Hydrogen in a hard sphere with a field gradient and a tetrahedral field

In atomic units and without spin, H = ½p² − 1/r + 0.007(2z² − x² − y²) + 0.002(x²z − y²z) in the continuum ball r < 6, with ψ = 0 at its wall. Enclose E, the lowest level with L_z ≡ 0 mod 2 and even parity in y. Levels are counted within that sector.

Bounds are rounded outwards (lower ones and floors down, upper ones up). Gaps come from the printed numbers.

Split off U = 0.007(2z² − x² − y²) + 0.002(x²z − y²z), which is at least −0.252 − 0.16632 = −0.41832 in the ball. The rest separates, and local energies bound its first levels:
level | orbital (m) | at least | with U = −0.41832
1 | 1s | −0.4993 | −0.9177
2 | 2p (0) | −0.0556 | −0.4740
3 | 2s | 0.0127 | −0.4057
4 | 3d (0) | 0.1803 | −0.2381
5 | 3d (2) | 0.1803 | −0.2381
6 | 4f (0) | 0.4215 | 0.0031

Try f = (6 − r)Y(0, 0), where Y(ℓ, m) are normalized spherical harmonics with Condon–Shortley signs, taken real and going as cos mφ.
  (2z² − x² − y²)Y(0, 0) = r²[(2√5/5)Y(2, 0)], and ⟨r²⟩ = 72/7.
  (x²z − y²z)Y(0, 0) = r³[(2√105/105)Y(3, 2)], and ⟨r³⟩ = 270/7.
With ⟨½p²⟩ = 5/36 and ⟨1/r⟩ = 5/12, E ≤ 5/36 − 5/12 ≤ −0.2777, and the variance is 0.09136. Temple's bound E ≥ ⟨H⟩ − variance/(ρ − ⟨H⟩) needs a floor ρ under level 2 but above ⟨H⟩, and −0.4740 is too low.

To raise it, replace U by sU − 0.41832(1 − s), so that every level rises with s. A floor ρ for one level then stays valid at larger s. There, each negative root of (H − ρ)v = μ(H − ρ)²v in a basis gives a floor ρ + 1/μ for one of the levels below (Lehmann). With 308 polynomials, and each s chosen beforehand from their Ritz values:
s | floor used | new floors, from level 1 | seconds, given the matrices
0.45 | 0.0031 for level 6 | −0.7296, −0.2617, −0.2251, −0.0772, −0.0206 | 0.2
0.55 | −0.0206 for level 5 | −0.6879, −0.2152, −0.1867, −0.0419 | 0.03
0.9 | −0.0419 for level 4 | −0.5420, −0.0554, −0.0544 | 0.04
With ρ = −0.0554 as the floor for level 2, the single function f gives about −0.27778 − 0.09136/0.2224, so E ≥ −0.69. Four orthogonal functions, each normalized, do better:
function | row of H | row of H² | coefficient
(6 − r)Y(0, 0) | −0.2778, 0.2205, 0.0778, 0 | 0.1685, −0.1155, 0.0187, 0.0302 | 15
(6 − r)(r − 3)Y(0, 0) | 0.2205, 0, 0.0823, 0.0569 | −0.1155, 0.3026, 0.0761, 0.1217 | −1
r²(6 − r)Y(2, 0) | 0.0778, 0.0823, 0.3233, 0.2678 | 0.0187, 0.0761, 0.2663, 0.6939 | −3
r²(6 − r)(r − 21/5)Y(2, 0) | 0, 0.0569, 0.2678, 1.0981 | 0.0302, 0.1217, 0.6939, 2.6889 | 1
That mixture has ⟨H⟩ ≈ −73.341/236 ≈ −0.31077, ⟨H²⟩ ≈ 42.0385/236 ≈ 0.17813 and variance 0.081552, so −0.64 ≤ E ≤ −0.31.

Lehmann's lower bound is Temple's for the best mixture. Here it and Ritz's upper bound use polynomials in r, x, y and z that vanish at the wall, and Δ ≈ 0.482 is the distance to level 2.
degree | functions | Lehmann from −0.4740 | Lehmann from −0.0554 | Ritz | gap/Δ | seconds, given the matrices
1 | 1 | no bound | −0.69 | −0.27 | 0.87 | 0.003
2 | 3 | no bound | −0.67 | −0.39 | 0.58 | 0.003
3 | 7 | no bound | −0.64 | −0.47 | 0.35 | 0.003
4 | 13 | −2.1 | −0.562 | −0.495 | 0.14 | 0.004
5 | 22 | −0.67 | −0.5085 | −0.4999 | 0.018 | 0.004
7 | 50 | −0.50106 | −0.500368 | −0.500326 | 8.7e-5 | 0.005
9 | 95 | −0.5003287 | −0.500327429 | −0.500327352 | 1.6e-7 | 0.008

The best function has ⟨2z² − x² − y²⟩ ≈ −0.287 (f has 0) and ⟨x²z − y²z⟩ ≈ −0.0363 (f has 0), and its largest weights are 0.9985 on Y(0, 0), 0.0014 on Y(2, 0), 3.9e-5 on Y(3, 2), 4.6e-6 on Y(4, 0) and 4.8e-7 on Y(5, 2) (uncertified).

Scaling the applied fields:
factor | steps in s | level 2's floor before | after | lower | upper
0.1 | 1 | −0.0975 | −0.0498 | −0.499289 | −0.499288
0.3 | 1 | −0.1811 | −0.0391 | −0.499375 | −0.499374
0.7 | 3 | −0.3485 | −0.0204 | −0.499797 | −0.499796
1 | 3 | −0.4740 | −0.0554 | −0.500328 | −0.500327
1.3 | 5 | −0.5995 | −0.0588 | −0.501045 | −0.501044